Bottom of the lowest band, from local energies, in a hexagonal lattice with space group P6

A particle in the infinite continuum has H = −∇² + V, where

V = −C₁ − 0.6 C₂ − 0.2 C₃
C₁ = sin z
C₂ = [cos x + cos y + cos(x − y)] cos z
C₃ = cos(3x − y) + cos(2x − 3y) + cos(x + 2y)

The coordinates are the phases bᵢ·r of the cell's reciprocal basis, so ∇² = ∂x² + ∂x∂y + ∂y² + 1.5∂z², with energies in units of ħ²b₁²/2m. Reciprocal vectors G = (h, j, l) have integer entries, and |G|² = h² + hj + j² + 1.5l². Bound the least energy E₀, which is measured from V's mean.

Bounds are rounded outwards (lower ones down, upper ones up). Percentages come from the printed numbers.

Term by term V ≥ −(1×1 + 0.6×3 + 0.2×3) = −3.4, and subdividing the cell proves V ≥ v = −2.66. To improve on E₀ ≥ −2.66, write H = (∇ + ∇S)†·(∇ + ∇S) + ε, with S real and periodic. Here ε = V + ∇²S − |∇S|² is the local energy of exp(−S). The first term is nonnegative and annihilates exp(−S), so min ε ≤ E₀ ≤ max ε (Barta).

Build S from C₁, C₂ and C₃. Each symmetrized wave C below has −∇²C = tC, so its coefficient in ∇Cᵢ·∇Cⱼ is that in CᵢCⱼ times (tᵢ + tⱼ − t)/2.

wave | t | size at most
C₁ | 1.5 | 1
C₂ | 2.5 | 3
C₃ | 7 | 3
C₄ = cos x + cos y + cos(x − y) | 1 | 3
C₅ = cos(2x − y) + cos(x − 2y) + cos(x + y) | 3 | 3
C₆ = cos 2x + cos 2y + cos(2x − 2y) | 4 | 3
C₇ = [cos(2x − y) + cos(x − 2y) + cos(x + y)] cos z | 4.5 | 3
C₈ = [cos 2x + cos 2y + cos(2x − 2y)] cos z | 5.5 | 3
C₉ = cos 2z | 6 | 1
C₁₀ = [cos x + cos y + cos(x − y)] cos 2z | 7 | 3
C₁₁ = [cos x + cos y + cos(x − y)] sin 2z | 7 | 3
C₁₂ = [cos(3x − y) + cos(2x − 3y) + cos(x + 2y)] sin z | 8.5 | 3
C₁₃ = [cos(3x − 2y) + cos(2x + y) + cos(x − 3y)] cos z | 8.5 | 3
C₁₄ = [cos(2x − y) + cos(x − 2y) + cos(x + y)] cos 2z | 9 | 3
C₁₅ = [cos 2x + cos 2y + cos(2x − 2y)] cos 2z | 10 | 3
C₁₆ = [cos 3x + cos 3y + cos(3x − 3y)] cos z | 10.5 | 3
C₁₇ = [cos(4x − 2y) + cos(2x − 4y) + cos(2x + 2y)] cos z | 13.5 | 3
C₁₈ = [cos(4x − y) + cos(3x − 4y) + cos(x + 3y)] cos z | 14.5 | 3
C₁₉ = cos(5x − 4y) + cos(4x + y) + cos(x − 5y) | 21 | 3
C₂₀ = cos(6x − 2y) + cos(4x − 6y) + cos(2x + 4y) | 28 | 3

C₁² = 1/2 − (1/2) C₉, so |∇C₁|² = 3/4 + (3/4) C₉
C₁C₂ = (1/2) C₁₁, so ∇C₁·∇C₂ = −(3/4) C₁₁
C₁C₃ = C₁₂, so ∇C₁·∇C₃ = 0
C₂² = 3/4 + (1/2) C₄ + (1/2) C₅ + (1/4) C₆ + (3/4) C₉ + (1/2) C₁₀ + (1/2) C₁₄ + (1/4) C₁₅, so |∇C₂|² = 15/8 + C₄ + (1/2) C₅ + (1/8) C₆ − (3/8) C₉ − (1/2) C₁₀ − C₁₄ − (5/8) C₁₅
C₂C₃ = (1/2) C₇ + (1/2) C₈ + (1/2) C₁₃ + (1/2) C₁₆ + (1/2) C₁₇ + (1/2) C₁₈, so ∇C₂·∇C₃ = (5/4) C₇ + C₈ + (1/4) C₁₃ − (1/4) C₁₆ − C₁₇ − (5/4) C₁₈
C₃² = 3/2 + C₃ + C₁₉ + (1/2) C₂₀, so |∇C₃|² = 21/2 + (7/2) C₃ − (7/2) C₁₉ − (7/2) C₂₀

For S = s₁C₁ + s₂C₂ + s₃C₃, ε has mean −0.75 s₁² − 1.875 s₂² − 10.5 s₃², and its terms include C₁ times −1 − 1.5 s₁, C₂ times −0.6 − 2.5 s₂ and C₃ times −0.2 − 7 s₃ − 3.5 s₃².

The coefficients −2/3, −0.24 and −1/35 would make ∇²S cancel V. Tuned for a term-by-term estimate, S = −0.17 C₁ − 0.23 C₂ − 0.029 C₃ gives
ε = −0.129693 − 0.745 C₁ − 0.025 C₂ + 0.0000565 C₃ − 0.0529 C₄ − 0.02645 C₅ − 0.0066125 C₆ − 0.016675 C₇ − 0.01334 C₈ − 0.0018375 C₉ + 0.02645 C₁₀ + 0.05865 C₁₁ − 0.003335 C₁₃ + 0.0529 C₁₄ + 0.0330625 C₁₅ + 0.003335 C₁₆ + 0.01334 C₁₇ + 0.016675 C₁₈ + 0.0029435 C₁₉ + 0.0029435 C₂₀.
The waves add up to at most 1.8109 in size, so E₀ ≥ −1.941.

Tuned for the true minimum, S = −0.39 C₁ − 0.18 C₂ − 0.036 C₃ gives
ε = −0.188433 − 0.415 C₁ − 0.15 C₂ + 0.047464 C₃ − 0.0324 C₄ − 0.0162 C₅ − 0.00405 C₆ − 0.0162 C₇ − 0.01296 C₈ − 0.101925 C₉ + 0.0162 C₁₀ + 0.1053 C₁₁ − 0.00324 C₁₃ + 0.0324 C₁₄ + 0.02025 C₁₅ + 0.00324 C₁₆ + 0.01296 C₁₇ + 0.0162 C₁₈ + 0.004536 C₁₉ + 0.004536 C₂₀.
At (0, 0, π/2), ε ≈ −0.696, and subdivision proves −0.743 ≤ ε ≤ 0.77 everywhere.

Since min ε is concave in S, it can be maximized numerically, and then proved by subdivision. The listed waves join S in order of their terms' sizes in the last ε above. The shortfall is measured from the upper end of −0.39079 ≤ E₀ ≤ −0.39078, which Ritz's method and a Schur complement give in 405 fully symmetric functions (the ground state is positive, so it has that symmetry).

waves in S | rounded coefficients of C₁, C₂, C₃ | E₀ ≥ | relative shortfall | time
C₁, C₂ and C₃ | −0.38, −0.18, −0.037 | −0.741 | 90% | 0.2 s
+ C₉, C₁₁ | −0.50, −0.21, −0.034 | −0.629 | 61% | 0.7 s
+ C₄, C₁₄, C₁₅ | −0.50, −0.21, −0.028 | −0.523 | 34% | 1.8 s
+ C₅, C₇, C₈, C₁₀, C₁₈ | −0.51, −0.22, −0.028 | −0.475 | 22% | 5.5 s
+ C₆, C₁₂, C₁₃, C₁₆, C₁₇, C₁₉, C₂₀ | −0.52, −0.22, −0.027 | −0.451 | 15% | 0.9 s
+ 20 more from the previous row's ε | −0.57, −0.23, −0.028 | −0.424 | 8.5% | 1.3 s

Second-order perturbation theory gives −1²×(1/2)/1.5 − 0.6²×(3/4)/2.5 − 0.2²×(3/2)/7 ≈ −0.4499, which is provably too low, by about 15% of |E₀|.

Scale V by λ, and compare the first row's bound and relative shortfall with those of the Schur complement on the 18 functions of least t, which lowers λV among the rest to a floor proved afresh for each λ. Barta's bounds use the unrounded coefficients.

λ | E₀ at most | floor of λV | rounded coefficients in S | Barta | Schur
0.25 | −0.02778417 | −0.665 | −0.15, −0.057, −0.008 | −0.0709 (155%) | −0.02778507 (0.0032%)
1 | −0.39078 | −2.66 | −0.38, −0.18, −0.037 | −0.741 (90%) | −0.39161 (0.21%)
4 | −4.35 | −10.7 | −0.78, −0.44, −0.13 | −5.36 (23%) | −5.19 (19%)
16 | −28.8 | −42.6 | −1.6, −0.92, −0.30 | −30.1 (4.5%) | −40.8 (42%)

Barta's bound is the higher only at λ = 16.